Three electrons on a ring with a lattice of four wells

Three electrons (ħ = m = 1) move in the continuum on a ring of circumference 8, with −4 ≤ x ≤ 4, in the potential v(x) = −0.5 cos(πx). They have the softened Coulomb repulsion w(r) = 0.5/√(r² + 0.25) along the chord r = (8/π)|sin(πΔx/8)|. E is the lowest doublet without flux. What does a flux Φ of half a quantum do?

Bounds, including those on w and one-electron levels, are rounded outwards (lower ones down, upper ones up). Gaps come from the printed numbers.

The lowest one-electron levels are:
Φ | orbital | free wavenumber | energy to first order in v | certified at least
0 | 1 | 0 | 0 + 0 | −0.026
0 | 2, 3 | ±(1/4)π | 0.308 + 0 ± 0 | 0.274, 0.274
0 | 4, 5 | ±(1/2)π | 1.234 + 0 ± 0.250 | 0.977, 1.477
½ | 1, 2 | ±(1/8)π | 0.077 + 0 ± 0 | 0.050, 0.050
½ | 3, 4 | ±(3/8)π | 0.694 + 0 ± 0 | 0.638, 0.638
Dropping w gives E ≥ −2 × 0.026 + 0.274 = 0.222, and w ≥ w(8/π) ≥ 0.192 for each of three pairs raises that to 0.798.

A preliminary trial state gives E ≤ 1.16. Bazley's inequality w ≥ P[P(w + c)⁻¹P]⁻¹P − c holds for any projection P and shift c > 0. If P keeps the orbital products with energy under the cutoff 1.16 + 3c, all others stay at or above 1.16, and a finite matrix gives the bound. Projected singly, the pairs in the orbitals (1,1,2), even or odd under exchange, would trade means for harmonic means:
pair | number | ⟨w⟩ | 1/⟨1/(w + 0.15)⟩ − 0.15
(1,1) even | 1 | 0.375 | 0.308
(1,2) odd | 1.5 | 0.375 − 0.137 ≈ 0.238 | 0.229
(1,2) even | 0.5 | 0.375 + 0.137 ≈ 0.512 | 0.428
First order is about 0.222 + 0.375 + 1.5 × 0.238 + 0.5 × 0.512 ≈ 1.210. The cutoff 1.61 keeps 18 doublets and gives 1.129.

Rayleigh–Ritz gives upper bounds, and gaps are relative to w's effect, 0.935.
c | cutoff | states | lower | upper | gap | time
0.15 | 1.61 | 18 | 1.129 | 1.170 | 4.4% | 30 ms
0.7 | 3.26 | 48 | 1.1518 | 1.1593 | 0.80% | 40 ms
2 | 7.16 | 154 | 1.1564 | 1.1577 | 0.14% | 50 ms
5 | 16.16 | 526 | 1.157248 | 1.157325 | 0.0082% | 0.18 s
10 | 31.16 | 1426 | 1.1573005 | 1.1573074 | 0.00074% | 1.4 s
At the fixed cutoff 16.16, c = 0.25 gives 1.156818, c = 2.5 gives 1.157188, c = 5 gives 1.157248 and c = 5.5 gives only the omitted states' 16.16 − 3 × 5.5 = −0.34. Altogether 1.1573005 ≤ E ≤ 1.1573074.

The same method encloses the other states.
state | bound without w | main orbitals and weight | lower | upper | minus E
lowest quartet at Φ = 0 | 0.522 | degenerate | 1.2974809 | 1.2974895 | [0.1401735, 0.1401890]
lowest doublet at Φ = ½ | 0.150 | degenerate | 1.0835741 | 1.0835811 | [−0.0737333, −0.0737194]
lowest quartet at Φ = ½ | 0.738 | degenerate | 1.5117822 | 1.5117908 | [0.3544748, 0.3544903]
The flux lowers the ground state by between 0.0737194 and 0.0737333. The ground state is a doublet at both fluxes.

Other repulsions give:
w | ground state at Φ = 0 | at Φ = ½ | shift
0.05/√(r² + 0.25) | doublet [0.32271, 0.32272] | doublet [0.24885, 0.24886] | [−0.07387, −0.07385]
0.125/√(r² + 0.25) | doublet [0.46767, 0.46769] | doublet [0.39381, 0.39383] | [−0.07388, −0.07384]
0.25/√(r² + 0.25) | doublet [0.70364, 0.70368] | doublet [0.62980, 0.62984] | [−0.07388, −0.07380]
0.75/√(r² + 0.25) | doublet [1.59111, 1.59123] | doublet [1.51755, 1.51767] | [−0.07368, −0.07344]